Ground-state bootstrap of an anharmonic well in a magnetic field

A spinless particle of unit mass and charge moves in ℝ², with ħ = 1, in a uniform field B = 0.5 across the plane. H = ½(p − A)² + V, with A = ½B(−y, x) and
  V = 2x² + 0.5x⁴ + y² + 0.25y⁴ − 0.25x²y² − 0.25y³.
Bound the ground energy E₀ on both sides.

Bounds, including those on V and trial energies, are rounded outwards (lower ones down, upper ones up). Widths and growth factors come from the printed numbers, and keep two significant digits.

Expanded,
  H = 0.5p_x² + 0.5p_y² − 0.25xp_y + 0.25yp_x + 0.5x⁴ − 0.25x²y² + 0.25y⁴ − 0.25y³ + 2.03125x² + 1.03125y².
Means are averaged over the symmetry x → −x with complex conjugation. The equations of motion are
  i[H, x] = p_x + 0.25y
  i[H, y] = p_y − 0.25x
  i[H, p_x] = 0.25p_y − 2x³ + 0.5xy² − 4.0625x
  i[H, p_y] = −0.25p_x + 0.5x²y − y³ + 0.75y² − 2.0625y
and stationarity gives
  O = x: ⟨p_x⟩ + 0.25⟨y⟩ = 0
  O = p_y: (−4⟨p_x⟩ + 8⟨x²y⟩ − 16⟨y³⟩ + 12⟨y²⟩ − 33⟨y⟩)/16 = 0
  O = xy: ⟨xp_y⟩ + ⟨yp_x⟩ − 0.25⟨x²⟩ + 0.25⟨y²⟩ = 0
  O = xp_x: (16⟨p_x²⟩ + 4⟨xp_y⟩ + 4⟨yp_x⟩ − 32⟨x⁴⟩ + 8⟨x²y²⟩ − 65⟨x²⟩)/16 = 0
  O = yp_y: (16⟨p_y²⟩ − 4⟨xp_y⟩ − 4⟨yp_x⟩ + 8⟨x²y²⟩ − 16⟨y⁴⟩ + 12⟨y³⟩ − 33⟨y²⟩)/16 = 0
No operator lowers the ground energy, so ⟨O†[H, O]⟩ ≥ 0:
  O = x − iy: −⟨xp_y⟩ + ⟨yp_x⟩ + 0.25⟨x²⟩ + 0.25⟨y²⟩ + 1 ≥ 0
  O = p_x + ip_y: (−4⟨p_x²⟩ − 4⟨p_y²⟩ + 32⟨x³p_y⟩ + 8⟨x²yp_x⟩ − 8⟨xy²p_y⟩ − 16⟨y³p_x⟩ + 12⟨y²p_x⟩ + 65⟨xp_y⟩ − 33⟨yp_x⟩ + 44⟨x²⟩ + 20⟨y²⟩ − 12⟨y⟩ + 49)/16 ≥ 0
  O = p_x − ip_y: (4⟨p_x²⟩ + 4⟨p_y²⟩ − 32⟨x³p_y⟩ − 8⟨x²yp_x⟩ + 8⟨xy²p_y⟩ + 16⟨y³p_x⟩ − 12⟨y²p_x⟩ − 65⟨xp_y⟩ + 33⟨yp_x⟩ + 44⟨x²⟩ + 20⟨y²⟩ − 12⟨y⟩ + 49)/16 ≥ 0
  O = p_x − ix: (−32⟨p_x²⟩ + 8⟨xp_y⟩ − 8⟨yp_x⟩ − 64⟨x⁴⟩ + 16⟨x²y²⟩ − 34⟨x²⟩ − 8⟨y²⟩ + 81)/32 ≥ 0
  O = p_y − iy: (−32⟨p_y²⟩ + 8⟨xp_y⟩ − 8⟨yp_x⟩ + 16⟨x²y²⟩ − 32⟨y⁴⟩ + 24⟨y³⟩ − 8⟨x²⟩ − 18⟨y²⟩ − 24⟨y⟩ + 49)/32 ≥ 0
Products of x and p are Weyl-ordered.

The lowest Landau level and V ≥ −0.001, which a sum of squares proves, give E₀ ≥ 0.249. With mixed moments, H equals 1.74 + v†Gv, where the positive pivots of G's Gaussian elimination show that it is a sum of squares:
  v = (ip_y, p_x, y², x², y, ix, 1), G = [0.5, 0.07, −0.054, −0.015, 0.746, −0.125, −0.0427; 0.07, 0.5, 0, 0, 0.125, −1.04, 0; −0.054, 0, 0.25, −0.125, −0.125, −0.002, −0.0462; −0.015, 0, −0.125, 0.5, 0, −0.001, −0.0758; 0.746, 0.125, −0.125, 0, 1.12365, −0.229, −0.054; −0.125, −1.04, −0.002, −0.001, −0.229, 2.18285, −0.0019; −0.0427, 0, −0.0462, −0.0758, −0.054, −0.0019, 0.046], pivots ≈ 0.50, 0.49, 0.24, 0.43, 0.0015, 0.019, 0.0070
So E₀ ≥ 1.74.

By themselves, squares O†O with O above weight 2 add nothing, since their leading terms can't cancel. They count in the rows that impose both ⟨O†O⟩ ≥ 0 and ⟨O†[H, O]⟩ ≥ 0. The weights are 1 for x and y and 2 for each momentum. The table has the least and greatest ⟨H⟩ that the constraints allow, for all O up to a weight, from exactly checked semidefinite duals. The width between them is relative to E₀ − min V ≈ 1.85.

constraints | free moments | lower | upper | width | seconds
squares only | 16 | 1.751 | none | — | 0.02
both, weight 2 | 13 | 1.751 | 2.00 | 0.13 | 0.05
both, weight 3 | 27 | 1.85100 | 1.8555 | 0.0024 | 0.1
both, weight 4 | 43 | 1.85129351 | 1.851313 | 1.1×10⁻⁵ | 0.5
both, weight 5 | 70 | 1.85129412 | 1.85129414 | 1.1×10⁻⁸ | 2

A trial state with 46 oscillator states a mode gives E₀ ≤ 1.85129413. With constraints left out at weight 3, each bound's distance from the opposite end of the best interval, [1.85129412, 1.85129413], grows by the factor in brackets:

restriction | lower | upper
momenta appear in no product | 1.8497 (×5.4) | 2.00 (×35)
no O above weight 2 mixes variables | 1.8478 (×12) | 1.8577 (×1.5)
⟨O†[H, O]⟩ ≥ 0 only to weight 2, stationarity kept | 1.751 (×340) | 2.00 (×35)
⟨O†O⟩ only to weight 2 | 1.752 (×340) | 2.00 (×35)

With ⟨H⟩ at most the trial state's energy, the constraints bound other means, beside uncertified values.

mean of | certified at weight 3 | an optimum with squares only
L = xp_y − yp_x | [0.00514, 0.00558] | 0.0065
x² + y² | [0.53098, 0.53192] | 0.59
y | [0.0787, 0.0806] | 0.090
x² − y² | [−0.0930, −0.0916] | −0.11
(x² + y²)² | [0.5602, 0.5666] | 0.36

The trial states (x + iy)ᵐ exp(−(x² + y²)/4v) have energies
  m = 0: 0.25/v + 3.0625v + 2v² ≤ 1.891 at v = 0.25
  m = 1: 0.5/v − 0.25 + 6.125v + 6v² ≤ 3.649 at v = 0.24
At B = 0, weight 3 and a trial state put the ground energy in [1.83498, 1.83530], so the diamagnetic shift is in [0.015994, 0.016315]. In other fields, at weight 3:

B | E₀ | ⟨xp_y − yp_x⟩
0.25 | [1.8390, 1.8436] | [0.0016, 0.0039]
0.75 | [1.8708, 1.8752] | [0.0069, 0.0094]
1 | [1.8983, 1.9025] | [0.0094, 0.0120]